Deep tunnelling of GeD₃ in (bromomethyl)germane

The GeD₃ group of (bromomethyl)germane (SMILES [GeH3][CH2]Br) turns about its Ge–C bond. In cm⁻¹, on 2π-periodic functions,

H = −1.83 d²/dφ² + V, V = 653(1 − cos 3φ)/2 + 5(1 − cos 6φ)/2.

V was fitted to MP2/def2-TZVPP energies along a relaxed scan, and F = 1.83 comes from the reduced moment of inertia; the rounded numbers define H.

The ground state, of energy E₀, has period 2π/3. The lowest level whose state gains a phase exp(2πi/3) over that angle lies higher by δ. Bound δ without subtracting two energies. All claims are about this model, not about experiment.

Bounds on E₀, δ and the integrals M and R are rounded outwards (lower ones down, upper ones up), but the tabulated q± and ψ± to the nearest. Ratios, percentages and bounds on δ come from the printed numbers.

Put θ = 3φ, let ψ be the ground state, and write M = ∫ψ² dθ and R = ∫ψ⁻² dθ over one period. Write the other state as fψ, with f(θ + 2π) = exp(2πi/3)f(θ). Then δ = min 16.47∫ψ²|f′|²/∫ψ²|f|². Over any period f changes by √3|f|, so by Cauchy–Schwarz 3|f|² ≤ R∫ψ²|f′|², and δ ≥ 49.41/(MR). Since 4·5 < 653, V rises all the way from θ = 0 to π, and ψ falls. Now try f = 1 + (exp(2πi/3) − 1)t, with t(θ) = R⁻¹∫₀^θ ψ⁻². It has |f|² = 1 − 3t(1 − t), and ψ²t ≤ θ/R up to π, so ∫ψ²|f|² ≥ M − 3π²/R and δ ≤ 49.41/(MR − 3π²).

A rough E₀ is enough. With c = cos θ, exp(3.07c) has local energy 176.2719 − 275.9371c + 150.2281c² ≥ 49.5, which is Barta's lower bound. The state cos^12(θ/2) has ⟨c⟩ = 12/13 and energy 16.47·12²/92 + 653/26 + 5·25/(13·14) ≈ 25.78 + 25.12 + 0.69. So 49.5 ≤ E₀ ≤ 51.6.

Start at the barrier top with ψ = 1, ψ′ = 0, and follow ψ″ = qψ, q = (V − E₀)/16.47, into the well. By Sturm's comparison a larger q makes ψ larger. On 4 steps of 45°, use q₊ = (max V − 49.5)/16.47 or q₋ = (min V − 51.6)/16.47, with values of ψ± at each step's end:

θ | V | q₋ | q₊ | ψ₋ | ψ₊
180° to 135° | 653.0 to 559.9 | 30.86 | 36.64 | 39.3 | 58.0
135° to 90° | 559.9 to 331.5 | 16.99 | 30.99 | 1170 | 4800
90° to 45° | 331.5 to 98.1 | 2.825 | 17.12 | 7360 | 145000
45° to 0° | 98.1 to 0.0 | −3.133 | 2.953 | held | 927000

The first entries are cosh(5.555π/4) and cosh(6.053π/4). ψ₋ is held constant from the step on which it would turn down, since the true ψ keeps rising. Integrating exactly, M ≤ 2∫ψ₊² ≤ 4.25×10¹¹ and R ≤ 2∫ψ₋⁻² ≤ 0.361, which already proves δ ≥ 3.22×10⁻¹⁰ cm⁻¹. The table refines the steps, and its starred rows use 51.501 ≤ E₀ ≤ 51.502, from 13 plane waves and a Schur complement.

steps | M | R | δ | upper/lower | time
4 | [1.12×10⁸, 4.25×10¹¹] | [0.330, 0.361] | [3.22×10⁻¹⁰, 1.34×10⁻⁶] | 4200 | 1 ms
20 | [5.23×10⁹, 2.82×10¹⁰] | [0.3306, 0.3328] | [5.26×10⁻⁹, 2.86×10⁻⁸] | 5.4 | 2 ms
100 | [1.00×10¹⁰, 1.52×10¹⁰] | [0.33089, 0.33171] | [9.79×10⁻⁹, 1.50×10⁻⁸] | 1.53 | 8 ms
500 | [1.14×10¹⁰, 1.34×10¹⁰] | [0.33097, 0.33161] | [1.11×10⁻⁸, 1.31×10⁻⁸] | 1.18 | 40 ms
2500 | [1.16×10¹⁰, 1.30×10¹⁰] | [0.33099, 0.33159] | [1.14×10⁻⁸, 1.29×10⁻⁸] | 1.13 | 200 ms
2500* | [1.174×10¹⁰, 1.190×10¹⁰] | [0.3315470, 0.3315565] | [1.252×10⁻⁸, 1.270×10⁻⁸] | 1.014 | 200 ms
20000* | [1.1812×10¹⁰, 1.1833×10¹⁰] | [0.3315510, 0.3315525] | [1.2594×10⁻⁸, 1.2617×10⁻⁸] | 1.0018 | 1.4 s

At 2500 steps the rough E₀ accounts for 89% of ln(upper/lower). In the end E₀ is known to 0.001 cm⁻¹ and δ to 2.3×10⁻¹¹, or 0.18% of itself; subtraction would need both levels to 13 digits (uncertified, it gives 1.2605×10⁻⁸). Half a tunnelling period of the GeD₃ group in (bromomethyl)germane is about 0.0013 s. Mathieu's deep-well formula 98.82·√(2/π)·s^(3/4)·exp(−4√s), with s = 653/16.47 ≈ 39.6478 and the term 5(1 − cos 6φ)/2 ignored, gives 1.44×10⁻⁸, or 1.14 times the lower bound.

Gaps and ratios use the printed bounds unless stated. Intermediate decimals and uncertified values are each rounded from full precision. The final bounds are the row with 20000 steps, and the worked staircase is the first row.